Ground-state bootstrap of coupled anharmonic modes

On the whole of ℝ³, with ħ = 1, H = 0.5p_x² + 0.5p_y² + 0.125p_z² + V and
  V = 2x² + x⁴ + 0.1y⁴ − 0.5z² + 0.25z⁴ + 2x²z + 0.25xz² − 0.5yz.
Bound the ground energy E₀ on both sides.

Bounds, including derived ones, are rounded outwards (lower ones down, upper ones up). Widths, growth factors and percentages come from the printed numbers, and keep two significant digits.

The partial derivatives of V are
  V_x = 4x³ + 4xz + 0.25z² + 4x
  V_y = 0.4y³ − 0.5z
  V_z = z³ + 2x² + 0.5xz − 0.5y − z
Stationarity, ⟨[H, O]⟩ = 0, gives
  O = xp_x: ⟨p_x²⟩ = 4⟨x⁴⟩ + 4⟨x²z⟩ + 0.25⟨xz²⟩ + 4⟨x²⟩
  O = yp_y: ⟨p_y²⟩ = 0.4⟨y⁴⟩ − 0.5⟨yz⟩
  O = zp_z: ⟨p_z²⟩ = 4⟨z⁴⟩ + 8⟨x²z⟩ + 2⟨xz²⟩ − 2⟨yz⟩ − 4⟨z²⟩
  O = p_x: 4⟨x³⟩ + 4⟨xz⟩ + 0.25⟨z²⟩ + 4⟨x⟩ = 0
  O = p_y: 0.4⟨y³⟩ − 0.5⟨z⟩ = 0
So E₀ = ⟨ε⟩, with ε = 3x⁴ + 0.3y⁴ + 0.75z⁴ + 5x²z + 0.625xz² + 4x² − yz − z².

Every state has ⟨O†O⟩ ≥ 0, and the ground state also has ⟨O†[H, O]⟩ ≥ 0, as O cannot lower its energy. For O = ∂_x + W, with a polynomial W, these are ⟨P⟩ ≥ 0 and ⟨N⟩ ≥ 0, where
  P = xV_x + W² − W_x, N = ½V_xx − 2WV_x + 0.5W_x² + 0.5W_y² + 0.125W_z², and likewise in the other variables, with their own ⟨p²⟩ from above as the first term of P.

From below:
  O = ∂_x − 0.1 + 1.9x − 0.1z − 0.4x² + 0.1xy + 0.7xz + 0.2z²: P₁ = 4.16x⁴ − 0.08x³y − 0.56x³z + 0.01x²y² + 0.14x²yz + 0.33x²z² + 0.04xyz² + 0.28xz³ + 0.04z⁴ − 1.52x³ + 0.38x²y + 6.74x²z − 0.02xyz + 0.87xz² − 0.04z³ + 7.69x² − 0.02xy − 0.52xz − 0.03z² + 0.42x − 0.1y − 0.68z − 1.89
  O = ∂_y + 0.3 + 0.6y − 0.5z − 0.2y² − 0.1z²: P₂ = 0.44y⁴ + 0.04y²z² + 0.01z⁴ − 0.24y³ + 0.2y²z − 0.12yz² + 0.1z³ + 0.24y² − 1.1yz + 0.19z² + 0.76y − 0.3z − 0.51
  O = ∂_z + 2.2 + 0.3x − 0.5y + 0.4z + 1.2x² + 0.4xz − 0.2y² − 1.2z²: P₃ = 1.44x⁴ + 0.96x³z − 0.48x²y² − 2.72x²z² − 0.16xy²z − 0.96xz³ + 0.04y⁴ + 0.48y²z² + 5.44z⁴ + 0.72x³ − 1.2x²y + 9.2x²z − 0.12xy² − 0.4xyz + 1.6xz² + 0.2y³ − 0.16y²z + 1.2yz² − 0.96z³ + 5.37x² − 0.3xy + 2xz − 0.63y² − 2.4yz − 9.12z² + 0.92x − 2.2y + 4.16z + 4.44
  ε − 0.5P₁ − 0.5P₂ − 0.125P₃ = 0.74x⁴ + 0.04x³y + 0.16x³z + 0.055x²y² − 0.07x²yz + 0.175x²z² + 0.02xy²z − 0.02xyz² − 0.02xz³ + 0.075y⁴ − 0.08y²z² + 0.045z⁴ + 0.67x³ − 0.04x²y + 0.48x²z + 0.015xy² + 0.06xyz − 0.01xz² + 0.095y³ − 0.08y²z − 0.09yz² + 0.09z³ − 0.51625x² + 0.0475xy + 0.01xz − 0.04125y² − 0.15yz + 0.06z² − 0.325x − 0.055y − 0.03z + 0.645
This is 0.33 plus a sum of squares, whose exact Gram matrix has size 10.
Hence E₀ ≥ 0.33.

From above:
  O = ∂_x + 3.1x: N₄ = −24.8x⁴ − 24.8x²z − 1.55xz² − 18.8x² + 2z + 6.805
  O = ∂_y + 1.3y − 0.1z: N₅ = −1.04y⁴ + 0.08y³z + 0.6y² + 1.3yz − 0.1z² + 0.84625
  O = ∂_z − 0.1y + 2.5z: N₆ = 0.2yz³ − 5z⁴ + 0.4x²y − 10x²z + 0.1xyz − 2.5xz² − 0.1y² + 2.3yz + 6.5z² + 0.25x + 0.28625
  −ε − 0.16N₄ − 0.41N₅ − 0.16N₆ − 0.03V_y + 0.06V_z = 0.968x⁴ + 0.1264y⁴ − 0.0328y³z − 0.032yz³ + 0.05z⁴ − 0.064x²y + 0.568x²z − 0.016xyz + 0.023xz² − 0.012y³ + 0.06z³ − 0.872x² + 0.03xz − 0.23y² + 0.099yz + 0.001z² − 0.04x − 0.03y − 0.365z − 1.4815625
This equals −1.96 + vᵀGv, where the positive pivots of G's Gaussian elimination show that it is a sum of squares:
  v = (z², yz, y², x², z, y, x, 1), G = [0.05, −0.016, −0.009, 0, 0.03, 0.019, 0.0115, −0.058; −0.016, 0.018, −0.0164, 0, −0.019, −0.0065, −0.008, 0.045; −0.009, −0.0164, 0.1264, 0, 0.0065, −0.006, 0, −0.13; 0, 0, 0, 0.968, 0.284, −0.032, 0, −0.45; 0.03, −0.019, 0.0065, 0.284, 0.117, 0.0045, 0.015, −0.1825; 0.019, −0.0065, −0.006, −0.032, 0.0045, 0.03, 0, −0.015; 0.0115, −0.008, 0, 0, 0.015, 0, 0.028, −0.02; −0.058, 0.045, −0.13, −0.45, −0.1825, −0.015, −0.02, 0.4784375], pivots ≈ 0.050, 0.013, 0.096, 0.97, 0.0088, 0.021, 0.019, 0.034
Hence E₀ ≤ 1.96.

Give weight 1 to x, y and z and weight 2 to each momentum. Both conditions, for all O up to a total weight, and stationarity, for products of two such O, form a semidefinite program in the moments. Its least and greatest ⟨H⟩ bound E₀, and its duals are checked exactly. The width between the bounds is relative to the zero-point energy, E₀ − min V ≈ 2.08.

constraints | free moments | lower | upper | width | seconds
⟨V⟩ with position moments only | 34 | −1.3122 | none | — | 0.04
weight 2, without ⟨O†[H, O]⟩ ≥ 0 | 28 | 0.43 | none | — | 0.04
weight 2 (13 operators) | 46 | 0.43 | 1.78 | 0.65 | 0.1
weight 3 (32 operators) | 134 | 0.7658 | 1.20 | 0.21 | 2
weight 4 (71 operators) | 263 | 0.772447 | 0.787 | 0.0070 | 26

Trial states give E₀ ≤ 0.829 (Hartree product) and E₀ ≤ 0.772508 (24 oscillator states a variable). The bootstrap's upper bound passes the first at weight 4.

With constraints left out at weight 3, each bound's distance from the opposite end of the best interval, [0.772447, 0.772508], grows by the factor in brackets:

restriction | lower | upper
no O above weight 2 mixes three variables | 0.7658 (×1.0) | 1.20 (×1.0)
⟨O†O⟩ only without momenta | −0.57 (×200) | 1.67 (×2.1)
⟨O†O⟩ only to weight 2 | 0.43 (×51) | 1.74 (×2.3)
no O of weight 3 acts on x | 0.50 (×41) | 1.53 (×1.8)
no O of weight 3 acts on y | 0.726 (×6.9) | 1.55 (×1.8)

The same constraints bound other means. The further columns are uncertified.

mean of | certified at weight 3 | a loose optimum at weight 2, without ⟨O†[H, O]⟩ ≥ 0 | Hartree product state
x | [−0.29, −0.10] | −0.19 | −0.18
y | [−0.82, −0.19] | −0.46 | −0.81
z | [−1.30, −0.38] | −0.90 | −1.26
x² | [0.28, 0.43] | 0.54 | 0.35
y² | [0.95, 1.19] | 1.42 | 1.12
z² | [1.22, 1.86] | 1.97 | 1.72
xz | [0.14, 0.42] | 0.35 | 0.23
yz | [0.72, 1.13] | 1.24 | 1.01
x⁴ | [0.26, 0.45] | 0.40 | 0.32

The variance of y is at least 0.277, so the dipole sum rule makes its polarizability at least 4 × 0.277² ≥ 0.306. A Gaussian with variances 0.29, 0.44 and 0.13, centred at (−0.15, −0.79, −1.2), gives E₀ ≤ 0.879, above the best upper bound by 5.1% of the zero-point energy. The harmonic approximation min V + ½Σω, with min V ≈ −1.312 and ω ≈ 0.99, 1.43, 2.95, gives 1.373, which is provably too high.